The Jordan–Wigner solution of the XY model in a field on a square

Each site has a spin ½ with Pauli matrices X, Y, Z, and a string is a product of these. Enclose the lowest eigenvalue E₀ of
  (a) H = 2X₁X₂ + 2X₂X₃ + 2X₃X₄ + 2X₁X₄ − 2Y₁Y₂ − 2Y₂Y₃ − 2Y₃Y₄ − 2Y₁Y₄ − Z₁ − Z₂ − Z₃ − Z₄
  (b) H = X₁X₂ − X₂X₃ − X₃X₄ + X₁X₄ − 3Y₁Y₂ − Y₂Y₃ − 3Y₃Y₄ − Y₁Y₄ − Z₁ − Z₂ − Z₃ − 2Z₄

Bounds, including intermediate ones, are rounded outwards (lower ones down, upper ones up). Percentages come from the rounded numbers as printed.

(a) Let aⱼ = Z₁⋯Zⱼ₋₁Xⱼ and bⱼ = Z₁⋯Zⱼ₋₁Yⱼ, which all anticommute and square to 1. The parity Π = Z₁Z₂Z₃Z₄ commutes with H. Then X₁X₂ = ia₂b₁, X₂X₃ = ia₃b₂, X₃X₄ = ia₄b₃, X₁X₄ = −ia₁b₄Π, Y₁Y₂ = ia₁b₂, Y₂Y₃ = ia₂b₃, Y₃Y₄ = ia₃b₄, Y₁Y₄ = −ia₄b₁Π, Z₁ = −ia₁b₁, Z₂ = −ia₂b₂, Z₃ = −ia₃b₃, Z₄ = −ia₄b₄. So H = Σ Mⱼₖ iaⱼbₖ in each sector. Rotating the a's and the b's separately makes M diagonal, so the levels are Σ ±ε over its singular values ε. The level −Σε has Π = sign det M, and each change of a sign flips Π.

For Π = 1, M = [[1, −2, 0, −2], [2, 1, −2, 0], [0, 2, 1, −2], [2, 0, 2, 1]] and MMᵀ = [[9, 0, 0, 0], [0, 9, 0, 0], [0, 0, 9, 0], [0, 0, 0, 9]], with characteristic polynomial x⁴ − 36x³ + 486x² − 2916x + 6561 = (x − 9)⁴. Its roots x = ε² give
  ε² = 9, so ε = 3, four times
As det M = 81, no mode need be excited. The lowest level is −3 − 3 − 3 − 3 = −12.

For Π = −1, M = [[1, −2, 0, 2], [2, 1, −2, 0], [0, 2, 1, −2], [−2, 0, 2, 1]] and MMᵀ = [[9, 0, −8, 0], [0, 9, 0, −8], [−8, 0, 9, 0], [0, −8, 0, 9]], with characteristic polynomial x⁴ − 36x³ + 358x² − 612x + 289 = (x − 17)²(x − 1)². Its roots x = ε² give
  ε² = 17, so ε = √17, twice
  ε² = 1, so ε = 1, twice
As det M = 17, the lowest mode must be excited. The lowest level is −1 − √17 − √17 + 1 = −2√17 ≈ −8.2462.

So E₀ = −12, and the ground state has Π = 1. The term-by-term bound, −20, is 67% too low.

(b) For Π = 1, M = [[1, −3, 0, −1], [1, 1, −1, 0], [0, −1, 1, −3], [1, 0, −1, 2]] and MMᵀ = [[11, −2, 6, −1], [−2, 3, −2, 2], [6, −2, 11, −7], [−1, 2, −7, 6]], with characteristic polynomial x⁴ − 31x³ + 239x² − 433x + 16. Its roots x = ε² give
  0.19 < ε < 0.2, where it goes from about 0.68 to −0.94
  1.6 < ε < 1.61, where it goes from about −3.3 to 4.7
  2.85 < ε < 2.86, where it goes from about 7.3 to −24
  4.5 < ε < 4.51, where it goes from about −13 to 384
As det M = 4, no mode need be excited. The lowest level is at least −0.2 − 1.61 − 2.86 − 4.51 = −9.18 and at most −9.140.

For Π = −1, M = [[1, −3, 0, 1], [1, 1, −1, 0], [0, −1, 1, −3], [−1, 0, −1, 2]] and MMᵀ = [[11, −2, 0, 1], [−2, 3, −2, 0], [0, −2, 11, −7], [1, 0, −7, 6]], with characteristic polynomial x⁴ − 31x³ + 279x² − 649x + 256. Its roots x = ε² give
  0.7 < ε < 0.71, where it goes from about 1.4 to −4.2
  1.66 < ε < 1.67, where it goes from about −4.8 to 4.1
  3.4 < ε < 3.41, where it goes from about 6.3 to −24
  4.01 < ε < 4.02, where it goes from about −73 to 1.7
As det M = −16, no mode need be excited. The lowest level is at least −0.71 − 1.67 − 3.41 − 4.02 = −9.81 and at most −9.770.

So −9.810 ≤ E₀ ≤ −9.770, and the ground state has Π = −1. The term-by-term bound, −17, is 73% deeper than this lower bound.